Making a bootstrap see the offset charge of a loop of three Josephson junctions

Superconducting islands 1 and 2 and the ground, 0, are joined by the junctions 1–0 (area 0.5), 1–2 (two pairs at a time) and 2–0. A junction of the default area, 1, has capacitance C and Josephson energy 0.25, in units of e²/2C. A further capacitance C joins 1–2. H = 4(n − g)ᵀc⁻¹(n − g) + V, where c is the capacitance matrix in units of C, nⱼ = −i ∂/∂φⱼ counts Cooper pairs, with no cut-off, the offset charges are g = (0.25, 0), and
  V = −0.125 cos φ₁ − 0.25 cos φ₂ − 0.25 cos(2φ₁ − 2φ₂).
Bound the ground energy E₀.

Bounds, including those on the charging energy, ε and the shift, are rounded outwards (lower ones down, upper ones up). Gaps and percentages come from the printed numbers.

Here c = [2.5, −2; −2, 3], so the charging energy at g = 0 is (24n₁² + 32n₁n₂ + 20n₂²)/7. With the offsets it is (48n₁² + 64n₁n₂ + 40n₂² − 24n₁ − 16n₂ + 3)/14. With uⱼ = exp(iφⱼ), n − g has the same commutators as n, so squares alone can't prove more than the ground energy at g = 0. But charges are integers, which makes each of these products P nonnegative:
  n₁(n₁ − 1), n₂(n₂ − 1), (n₁ + n₂)(n₁ + n₂ − 1), (n₁ − n₂)(n₁ − n₂ − 1)

Subtracting
  0.5n₁(n₁ − 1) + (n₁ + n₂)(n₁ + n₂ − 1)
leaves the charging energy (27n₁² + 36n₁n₂ + 26n₂² − 3n₁ − 2n₂ + 3)/14, which is at least 0.2083 for all real n. Its offset can only raise the energy, so E₀ ≥ 0.2083 + min ε, where ε is the local energy of any exp F under (27n₁² + 36n₁n₂ + 26n₂²)/14 + V. Take
  F = 0.07 cos φ₁ + 0.12 cos φ₂ + 0.05 cos(2φ₁ − 2φ₂)
  ∂₁F = −0.07 sin φ₁ − 0.1 sin(2φ₁ − 2φ₂)
  ∂₂F = −0.12 sin φ₂ + 0.1 sin(2φ₁ − 2φ₂)
  ε = (−6767 + 2800 cos φ₁ − 7600 cos φ₂ + 1323 cos 2φ₁ + 3024 cos(φ₁ + φ₂) − 3024 cos(φ₁ − φ₂) + 3744 cos 2φ₂ − 1920 cos(2φ₁ − φ₂) − 1260 cos(φ₁ − 2φ₂) − 2000 cos(2φ₁ − 2φ₂) + 1260 cos(3φ₁ − 2φ₂) + 1920 cos(2φ₁ − 3φ₂) + 1700 cos(4φ₁ − 4φ₂))/280000
A sum of squares proves ε ≥ −0.074, so E₀ ≥ 0.1343. On the charge states (0, −1), (0, 0), (0, 1), (1, 0), (2, −2),
  H = [59/14, −0.125, 0, 0, 0; −0.125, 3/14, −0.125, −0.0625, −0.125; 0, −0.125, 27/14, 0, 0; 0, −0.0625, 0, 27/14, 0; 0, −0.125, 0, 0, 83/14],
and the vector (0.03, 1, 0.07, 0.04, 0.02) gives E₀ ≤ 0.1965.

Level L imposes ⟨O†O⟩ ≥ 0 on products of up to L of V's exponentials, or up to L − 1 and one charge, and ⟨O†PO⟩ ≥ 0 on products of up to L − 1. The duals are checked exactly. The gap is the distance to the best upper bound, relative to the shift E₀(g) − E₀(0) ≈ 0.211.

L | free moments | lower bound without P | with P | gap | seconds
1 | 23 | −0.049 | 0.137 | 0.27 | 0.03
2 | 138 | −0.017793 | 0.193481 | 4.5×10⁻⁴ | 1

A trial state with all |nⱼ| ≤ 15 gives E₀ ≤ 0.193577. At g = 0, the last bound without P and a similar trial state put E₀(0) in [−0.017793, −0.017757], so the shift lies in [0.211238, 0.211370].

kept at level 2 (selected cases) | lower bound | part of the full gain
no P | −0.0178 | 0%
only ⟨P⟩ ≥ 0 | 0.1848 | 95.9%
only single islands' P | 0.1509 | 79.9%
only P = n₁(n₁ − 1) | 0.0817 | 47.1%
only P = n₂(n₂ − 1) | −0.0178 | 0%
only P = (n₁ + n₂)(n₁ + n₂ − 1) | 0.1454 | 77.3%
everything | 0.1934 | 100%

The last optimum without P has ⟨n⟩ = g, and its least ⟨P⟩ is ⟨n₁(n₁ − 1)⟩ = −0.18, which no integer charge allows.

As the first offset varies:

g₁ | E₀, from level 2 and a trial state
0 | [−0.017793, −0.017757]
0.1 | [0.016075, 0.016128]
0.2 | [0.117555, 0.117633]
0.3 | [0.28598, 0.28611]
0.4 | [0.51874, 0.51901]